Weighted cluster bounds for the t–J model on the martini lattice at n = 3/4

Spin-½ electrons move on an infinite two-dimensional lattice with sites A, B, C and D in each cell, and the operators c are projected so that no site is doubly occupied. Each cell's bonds, with the far end's cell offset in brackets, are of two types:
  α (spokes): A–B, C–A(1,0), D–A(0,1), with t = 1, J = 0.3
  β (triangles): B–C, B–D, C–D, with t = 1.5, J = 0.68
Each site has three bonds.

  H = Σ_bonds [−t T_ij + J(S_i·S_j − (1/4) n_i n_j)],

with T_ij = Σ_σ (c†_iσ c_jσ + h.c.), n_i = n_i↑ + n_i↓ and S_i the spin at i. There are n = 3/4 electrons per site, or 3 per cell, and e is the ground-state energy per site. How well do clusters of 2 to 10 sites bound e from below?

Bounds are rounded outwards (lower ones down, upper ones up), and levels are rounded down unless marked “about”. Unless stated otherwise, gaps and percentages come from the printed numbers.

Single bonds. Sharing each site's terms equally among its bonds writes H − μ Σ n_i, with μ = 2.2, as a sum of two-site operators h.
  α, 3 per cell (1 = A, 2 = B): h = −T_12 + 0.3 S_1·S_2 − 0.075 n_1 n_2 − (11/15)(n_1 + n_2). With N = 0 to 2 electrons the lowest levels are 0, −26/15 and −53/30.
  β, 3 per cell (1 = B, 2 = C): h = −1.5 T_12 + 0.68 S_1·S_2 − 0.17 n_1 n_2 − (11/15)(n_1 + n_2). The levels are 0, −67/30 and −161/75.
A cell has ⟨Σ n_i⟩ = 3, so e ≥ [3 × (−1.7667) + 3 × (−2.2334) + 2.2 × 3]/4 ≥ −1.3501.

Upper bounds come from trial states. Uncorrelated sites, filled at random, have energy about −0.1034. A Fermi sea with one fixed spin direction on each site in a tripled cell (a net spin of 0.21 per site, densities that differ by up to 0.57 on equivalent sites) gives e ≤ −0.6432. Separate strips holding 11/12 of the bonds, in matrix-product states of bond dimension 120, give e ≤ −1.0327. A gap is the distance from a lower bound to −1.0327, relative to the energy −0.1034 + 1.0327 = 0.9293 gained over the uncorrelated sites.

Anderson's clusters. Averaging a ground state over the lattice's symmetries keeps its energy and gives equivalent terms equal means. The equivalent sites are B ~ C ~ D. So if a cluster operator h has the same total coefficient, for each type of term, as one cell of H − μ Σ n_i, then 4e − 3μ = ⟨h⟩, which is at least the lowest level λ of h over all sectors of particle number and Sᶻ. Each bound has its own best μ, and a cluster's means refer to a mixture of the lowest states of h with the right density. The table gives the lower bound on e when each total is shared equally, and when the shares are optimized. Sites are named by position, so B10 is site B of cell (1,0).
row | sites | shape | bonds | largest sector | equal weights | optimized | gap | seconds
(a) | A00 B00 C00 | path | 1α 1β | 6 | −1.2826 | −1.2685 | 25% | <0.1
(b) | A00 B00 C00 D00 | triangle, one dangling site | 1α 3β | 12 | −1.2192 | −1.1329 | 11% | <0.1
(c) | A00 B00 C00 D00 A01 | triangle, two dangling sites | 2α 3β | 30 | −1.1144 | −1.1024 | 7.5% | <0.1
(d) | B00 C00 D00 A01 B01 C01 | triangle, three dangling sites | 2α 4β | 90 | −1.1669 | −1.0976 | 7.0% | 0.2
(e) | A00 B00 C00 D00 A01 A10 | triangle, three dangling sites | 3α 3β | 90 | −1.0767 | −1.0767 | 4.7% | <0.1
(f) | B00 C00 D00 A01 B01 C01 D01 | two triangles | 2α 6β | 210 | −1.1301 | −1.0928 | 6.5% | 0.2
(g) | A00 B00 C00 D00 A01 B01 A10 | triangle, four dangling sites | 4α 3β | 210 | −1.1440 | −1.0755 | 4.6% | 0.3
(h) | B01 C01 D01 B10 C10 D10 A11 B11 | two triangles, one dangling site | 3α 6β | 560 | −1.1602 | −1.0745 | 4.5% | 0.4
(i) | A01 B01 C01 D01 A02 D10 A11 B11 | triangle, five dangling sites | 5α 3β | 560 | −1.1979 | −1.0747 | 4.5% | 0.7
(j) | B01 C01 D01 B10 C10 D10 A11 B11 C11 | two triangles, two dangling sites | 3α 7β | 1680 | −1.1297 | −1.0717 | 4.2% | 0.8
(k) | A01 B01 C01 D01 A10 B10 C10 D10 A11 | two triangles, two dangling sites | 4α 6β | 1680 | −1.1050 | −1.0844 | 5.6% | 1
(l) | B01 C01 D01 B10 C10 D10 A11 B11 C11 D11 | three triangles | 3α 9β | 4200 | −1.1002 | −1.0671 | 3.7% | 2
(m) | A01 B01 C01 D01 A10 B10 C10 D10 A11 B11 | two triangles, three dangling sites | 5α 6β | 4200 | −1.1368 | −1.0690 | 3.9% | 6
With equal weights (d), (f), (g), (h), (i), (j), (k), (l) and (m) each lose to some smaller cluster. Optimized, (g) with 7 sites beats every equal-weight row. At equal size, optimized (g) beats (f) despite having fewer bonds.

Number the sites as listed, from 1. Row (a) has bonds α 12, β 23. Its optimized weights, at μ = 2.72, round to
  h = −3 T_12 − 4.5 T_23 + 0.9 S_1·S_2 + 2.04 S_2·S_3 − 0.225 n_1 n_2 − 0.51 n_2 n_3 − 2.72 n_1 − 5.11 n_2 − 3.05 n_3.
With 0, 1, 2, … electrons the lowest levels are about 0.00, −9.55, −13.233, −13.235. The proved minimum gives e ≥ [−13.2354 + 2.72 × 3]/4 ≥ −1.2689. A separate certificate, not shown, has less rounded coefficients, and its own minimum over all particle numbers gives −1.2685.

Row (c) has bonds α 12 45, β 23 24 34. Its optimized weights, at μ = 1.23, round to
  h = −3(T_12 + T_45)/2 − 3.03(T_23 + T_34)/2 − 1.47 T_24 + 0.9(S_1·S_2 + S_4·S_5)/2 + 0.83(S_2·S_3 + S_3·S_4)/2 + 1.21 S_2·S_4 − 0.225(n_1 n_2 + n_4 n_5)/2 − 1.42(n_2 n_3 + n_3 n_4)/2 + 0.91 n_2 n_4 − 1.23(n_1 + n_5)/2 − 3.58(n_2 + n_4)/2 − 0.11 n_3.
The levels are about 0.00, −4.78, −7.40, −8.099, −8.099, −6.74. The proved minimum gives e ≥ [−8.0995 + 1.23 × 3]/4 ≥ −1.1024.

Row (d) has bonds α 34 45, β 12 13 23 56. Its optimized weights, at μ = 2.12, round to
  h = −1.96 T_34 − 1.04 T_45 − 0.65 T_12 − 3.5(T_13 + T_23)/2 − 0.35 T_56 + 0.92 S_3·S_4 − 0.02 S_4·S_5 − 0.16 S_1·S_2 + 2.19(S_1·S_3 + S_2·S_3)/2 + 0.01 S_5·S_6 − 0.175 n_3 n_4 − 0.05 n_4 n_5 − 0.95 n_1 n_2 + 0.63(n_1 n_3 + n_2 n_3)/2 − 0.19 n_5 n_6 − 2.12 n_4 − 2.34(n_1 + n_2)/2 − 3.31 n_3 − 0.58 n_5 − 0.13 n_6.
The levels are about 0.00, −5.89, −8.89, −10.32, −10.751, −10.752, −10.56. The proved minimum gives e ≥ [−10.7520 + 2.12 × 3]/4 = −1.0980. A separate certificate with less rounded coefficients gives −1.0976.

Row (j) has bonds α 27 67 78, β 12 13 23 45 46 56 89. In its certificate, at μ = 2.08, h is the sum over rows of the coefficient times the average of the operators.
operators | equal share | mean at equal shares (uncertified) | optimized coefficient, rounded
T_ij on α bonds, total −3:
  T_27, T_67 | 2/3 | 0.38 | −2.32
  T_78 | 1/3 | 0.35 | −0.68
T_ij on β bonds, total −4.5:
  T_12, T_23, T_46, T_56 | 4/7 | 0.60 | −3.64
  T_13, T_45 | 2/7 | 0.54 | −0.48
  T_89 | 1/7 | 0.28 | −0.38
S_i·S_j on α bonds, total 0.9:
  S_2·S_7, S_6·S_7 | 2/3 | −0.07 | 0.93
  S_7·S_8 | 1/3 | −0.28 | −0.03
n_i n_j on α bonds, total −0.225:
  n_2 n_7, n_6 n_7 | 2/3 | 0.48 | −0.205
  n_7 n_8 | 1/3 | 0.61 | −0.02
S_i·S_j on β bonds, total 2.04:
  S_1·S_2, S_2·S_3, S_4·S_6, S_5·S_6 | 4/7 | −0.19 | 2.12
  S_1·S_3, S_4·S_5 | 2/7 | −0.34 | −0.1
  S_8·S_9 | 1/7 | −0.39 | 0.02
n_i n_j on β bonds, total −0.51:
  n_1 n_2, n_2 n_3, n_4 n_6, n_5 n_6 | 4/7 | 0.38 | 0.9
  n_1 n_3, n_4 n_5 | 2/7 | 0.46 | −1.18
  n_8 n_9 | 1/7 | 0.70 | −0.23
n_i on B, C and D, total −6.24:
  n_1, n_3, n_4, n_5 | 1/2 | 0.73 | −2.07
  n_2, n_6 | 1/4 | 0.64 | −3.75
  n_8 | 1/8 | 0.80 | −0.33
  n_9 | 1/8 | 0.90 | −0.09
The terms that leave no choice add −2.08 n_7.
The levels are about 0.00, −3.95, −6.83, −8.55, −9.46, −10.14, −10.529, −10.528, −10.515, −10.35. The proved minimum gives e ≥ [−10.5295 + 2.08 × 3]/4 ≥ −1.0724. A separate certificate with less rounded coefficients gives −1.0717. Equal weights let ⟨n_8 n_9⟩ exceed ⟨n_1 n_2⟩ by 0.32, and the optimum brings both to about 0.43.

Reweighting (j) gains 0.0580, or 60% of its gap at equal weights. By the unrounded bounds of separate runs, reweighting only S_i·S_j gives 69% of that gain, only n_i gives 36%, only n_i n_j gives 35% and only T_ij gives 31%. Reweighting all but S_i·S_j gives 45%, all but n_i gives 98%, all but n_i n_j gives over 99% and all but T_ij gives 95%.

The gap 0.0390 of (j) splits among the terms of H by the difference of their uncertified means:
term | coefficient per site | mean in the bound | in the best trial state | part of the gap
T_ij on α bonds | −0.75 | 0.286 | 0.180 | 0.080
T_ij on β bonds | −1.125 | 0.555 | 0.603 | −0.054
S_i·S_j on α bonds | 0.225 | −0.105 | −0.040 | 0.015
n_i n_j on α bonds | −9/160 | 0.595 | 0.627 | −0.002
S_i·S_j on β bonds | 0.51 | −0.236 | −0.246 | −0.005
n_i n_j on β bonds | −0.1275 | 0.431 | 0.391 | 0.005

Result: −1.0671 ≤ e ≤ −1.0327, a gap of 3.7%. The lower bound comes from row (l), by a separate certificate that is not shown. The best mean-field energy found, −0.6432, is too high by 0.3895 to 0.4239.